A ground-state mean from energy bounds: a multi-spin Ising model in a transverse field on a strip of three triangles

Each site has a spin ½ with Pauli matrices X, Y, Z, and a string is a product of these. Enclose ⟨O⟩ in any ground state, for
  (a) H = −2Z₁Z₂Z₃ − 3Z₂Z₃Z₄ − 2Z₃Z₄Z₅ − 4X₁ − X₂ − X₃ − X₄ − 4X₅
    O = Z₃Z₄Z₅
  (b) H = −Z₁Z₂Z₃ + 3Z₂Z₃Z₄ + 3Z₃Z₄Z₅ − X₁ − 2X₂ − 4X₃ − 2X₄ − 4X₅
    O = X₁ + X₂ + X₃ + X₄ + X₅
  (c) H = −Z₁Z₂Z₃ + 3Z₂Z₃Z₄ − Z₃Z₄Z₅ − 2X₁ − X₂ − 4X₃ − 4X₄ − 4X₅
    O = X₁ + X₂ + X₃ + X₄ + X₅

Bounds are rounded outwards (lower ones down, upper ones up). Percentages come from the rounded numbers as printed.

(a) For an upper bound, start from the state with X₁ = X₂ = X₃ = X₄ = X₅ = 1. With c = cos θ and s = sin θ, U = exp(iθG/2) has U†PU = cP + i·sPG if P anticommutes with G. Apply U in turn for
  G = Y₂Z₃Z₄, c₁ = 21/29, s₁ = 20/29
  G = Z₃Z₄Y₅, c₂ = 12/13, s₂ = 5/13
  G = Y₁Z₂Z₃, c₃ = 12/13, s₃ = 5/13
Only products of the fixed strings have nonzero means in the starting state, so ⟨Z₁Z₂Z₃⟩ = s₃ = 5/13, ⟨Z₂Z₃Z₄⟩ = s₁ = 20/29, ⟨Z₃Z₄Z₅⟩ = s₂ = 5/13, ⟨X₁⟩ = c₃ = 12/13, ⟨X₂⟩ = c₁c₃ = 252/377, ⟨X₃⟩ = c₁c₂c₃ = 3024/4901, ⟨X₄⟩ = c₁c₂ = 252/377, ⟨X₅⟩ = c₂ = 12/13. This gives ⟨H⟩ = −2·(5/13) − 3·(20/29) − 2·(5/13) − 4·(12/13) − 252/377 − 3024/4901 − 252/377 − 4·(12/13) ≤ −12.9459.

If K = H + λO has ⟨K⟩ ≥ L in every state, then in a ground state λ⟨O⟩ is at least L minus the trial energy.

For λ = 3/2, K = −2Z₁Z₂Z₃ − 3Z₂Z₃Z₄ − (1/2)Z₃Z₄Z₅ − 4X₁ − X₂ − X₃ − X₄ − 4X₅. On any set of mutually anticommuting strings P, Σ⟨P⟩² ≤ 1, because the operator Σ⟨P⟩P has the mean Σ⟨P⟩² and squares to that same number. These inequalities can be added with weights. The weighted sets
  3 × {Z₁Z₂Z₃, X₁}
  1 × {Z₂Z₃Z₄, X₂}
  1 × {Z₂Z₃Z₄, X₃}
  1 × {Z₂Z₃Z₄, X₄}
  3 × {Z₃Z₄Z₅, X₅}
add up to 3⟨Z₁Z₂Z₃⟩² + 3⟨Z₂Z₃Z₄⟩² + 3⟨Z₃Z₄Z₅⟩² + 3⟨X₁⟩² + ⟨X₂⟩² + ⟨X₃⟩² + ⟨X₄⟩² + 3⟨X₅⟩² ≤ 9. By Cauchy–Schwarz, with each squared coupling divided by its coefficient in that sum,
  ⟨K⟩² ≤ 9·(4/3 + 9/3 + (1/4)/3 + 16/3 + 1 + 1 + 1 + 16/3) = 651/4,
so ⟨O⟩ ≥ (−√(651/4) + 12.9459)/(3/2) ≥ 0.125.

For λ = −2, K = −2Z₁Z₂Z₃ − 3Z₂Z₃Z₄ − 4Z₃Z₄Z₅ − 4X₁ − X₂ − X₃ − X₄ − 4X₅. The weighted sets
  3 × {Z₁Z₂Z₃, X₁}
  1 × {Z₂Z₃Z₄, X₂}
  1 × {Z₂Z₃Z₄, X₃}
  1 × {Z₂Z₃Z₄, X₄}
  4 × {Z₃Z₄Z₅, X₅}
add up to 3⟨Z₁Z₂Z₃⟩² + 3⟨Z₂Z₃Z₄⟩² + 4⟨Z₃Z₄Z₅⟩² + 3⟨X₁⟩² + ⟨X₂⟩² + ⟨X₃⟩² + ⟨X₄⟩² + 4⟨X₅⟩² ≤ 10. By Cauchy–Schwarz,
  ⟨K⟩² ≤ 10·(4/3 + 9/3 + 16/4 + 16/3 + 1 + 1 + 1 + 16/4) = 620/3,
so ⟨O⟩ ≤ (√(620/3) − 12.9459)/2 ≤ 0.716.

Hence 0.125 ≤ ⟨O⟩ ≤ 0.716, which is 30% of [−1, 1]. Numerically (uncertified) ⟨O⟩ ≈ 0.369.

(b) For an upper bound, start from the state with X₁ = X₂ = X₃ = X₄ = X₅ = 1. Apply U in turn for
  G = Y₂Z₃Z₄, c₁ = 12/13, s₁ = −5/13
  G = Z₃Z₄Y₅, c₂ = 24/25, s₂ = −7/25
Then ⟨Z₁Z₂Z₃⟩ = 0, ⟨Z₂Z₃Z₄⟩ = s₁ = −5/13, ⟨Z₃Z₄Z₅⟩ = s₂ = −7/25, ⟨X₁⟩ = 1, ⟨X₂⟩ = c₁ = 12/13, ⟨X₃⟩ = ⟨X₄⟩ = c₁c₂ = 288/325, ⟨X₅⟩ = c₂ = 24/25. This gives ⟨H⟩ = 3·(−5/13) + 3·(−7/25) − 1 − 2·(12/13) − 4·(288/325) − 2·(288/325) − 4·(24/25) = −4549/325 ≤ −13.9969.

For λ = 1, K = −Z₁Z₂Z₃ + 3Z₂Z₃Z₄ + 3Z₃Z₄Z₅ − X₂ − 3X₃ − X₄ − 3X₅. The weighted sets
  2 × {Z₁Z₂Z₃, X₃}
  2 × {Z₂Z₃Z₄, X₂}
  3 × {Z₂Z₃Z₄, X₃}
  2 × {Z₂Z₃Z₄, X₄}
  1 × {Z₃Z₄Z₅, X₃}
  6 × {Z₃Z₄Z₅, X₅}
add up to 2⟨Z₁Z₂Z₃⟩² + 7⟨Z₂Z₃Z₄⟩² + 7⟨Z₃Z₄Z₅⟩² + 2⟨X₂⟩² + 6⟨X₃⟩² + 2⟨X₄⟩² + 6⟨X₅⟩² ≤ 16. By Cauchy–Schwarz,
  ⟨K⟩² ≤ 16·(1/2 + 9/7 + 9/7 + 1/2 + 9/6 + 1/2 + 9/6) = 792/7,
so ⟨O⟩ ≥ (−√(792/7) + 13.9969) ≥ 3.360.

For λ = −4, K = −Z₁Z₂Z₃ + 3Z₂Z₃Z₄ + 3Z₃Z₄Z₅ − 5X₁ − 6X₂ − 8X₃ − 6X₄ − 8X₅. The weighted sets
  3 × {Z₁Z₂Z₃, X₁}
  4 × {Z₂Z₃Z₄, X₂}
  1 × {Z₂Z₃Z₄, X₃}
  4 × {Z₂Z₃Z₄, X₄}
  4 × {Z₃Z₄Z₅, X₃}
  5 × {Z₃Z₄Z₅, X₅}
add up to 3⟨Z₁Z₂Z₃⟩² + 9⟨Z₂Z₃Z₄⟩² + 9⟨Z₃Z₄Z₅⟩² + 3⟨X₁⟩² + 4⟨X₂⟩² + 5⟨X₃⟩² + 4⟨X₄⟩² + 5⟨X₅⟩² ≤ 21. By Cauchy–Schwarz,
  ⟨K⟩² ≤ 21·(1/3 + 9/9 + 9/9 + 25/3 + 36/4 + 64/5 + 36/4 + 64/5) = 5698/5,
so ⟨O⟩ ≤ (√(5698/5) − 13.9969)/4 ≤ 4.941.

Hence 3.360 ≤ ⟨O⟩ ≤ 4.941, which is 16% of [−5, 5]. Numerically ⟨O⟩ ≈ 4.570.

(c) For an upper bound, start from the state with X₁ = X₂ = X₃ = X₄ = X₅ = 1. Apply U for
  G = Y₂Z₃Z₄, c₁ = 24/25, s₁ = −7/25
Then ⟨Z₁Z₂Z₃⟩ = ⟨Z₃Z₄Z₅⟩ = 0, ⟨Z₂Z₃Z₄⟩ = s₁ = −7/25, ⟨X₁⟩ = ⟨X₅⟩ = 1, ⟨X₂⟩ = ⟨X₃⟩ = ⟨X₄⟩ = c₁ = 24/25. This gives ⟨H⟩ = 3·(−7/25) − 2 − 24/25 − 4·(24/25) − 4·(24/25) − 4 = −15.48.

For λ = 1, K = −Z₁Z₂Z₃ + 3Z₂Z₃Z₄ − Z₃Z₄Z₅ − X₁ − 3X₃ − 3X₄ − 3X₅. The weighted sets
  1 × {Z₁Z₂Z₃, X₁}
  1 × {Z₁Z₂Z₃, X₃}
  2 × {Z₂Z₃Z₄, X₃}
  3 × {Z₂Z₃Z₄, X₄}
  3 × {Z₃Z₄Z₅, X₅}
add up to 2⟨Z₁Z₂Z₃⟩² + 5⟨Z₂Z₃Z₄⟩² + 3⟨Z₃Z₄Z₅⟩² + ⟨X₁⟩² + 3⟨X₃⟩² + 3⟨X₄⟩² + 3⟨X₅⟩² ≤ 10. By Cauchy–Schwarz,
  ⟨K⟩² ≤ 10·(1/2 + 9/5 + 1/3 + 1 + 9/3 + 9/3 + 9/3) = 379/3,
so ⟨O⟩ ≥ (−√(379/3) + 15.48) ≥ 4.240.

For λ = −4, K = −Z₁Z₂Z₃ + 3Z₂Z₃Z₄ − Z₃Z₄Z₅ − 6X₁ − 5X₂ − 8X₃ − 8X₄ − 8X₅. The weighted sets
  4 × {Z₁Z₂Z₃, X₁}
  3 × {Z₂Z₃Z₄, X₂}
  5 × {Z₂Z₃Z₄, X₃}
  5 × {Z₂Z₃Z₄, X₄}
  5 × {Z₃Z₄Z₅, X₅}
add up to 4⟨Z₁Z₂Z₃⟩² + 13⟨Z₂Z₃Z₄⟩² + 5⟨Z₃Z₄Z₅⟩² + 4⟨X₁⟩² + 3⟨X₂⟩² + 5⟨X₃⟩² + 5⟨X₄⟩² + 5⟨X₅⟩² ≤ 22. By Cauchy–Schwarz,
  ⟨K⟩² ≤ 22·(1/4 + 9/13 + 1/5 + 36/4 + 25/3 + 64/5 + 64/5 + 64/5) = 487993/390,
so ⟨O⟩ ≤ (√(487993/390) − 15.48)/4 ≤ 4.974.

Hence 4.240 ≤ ⟨O⟩ ≤ 4.974, which is 7.3% of [−5, 5]. Numerically ⟨O⟩ ≈ 4.792.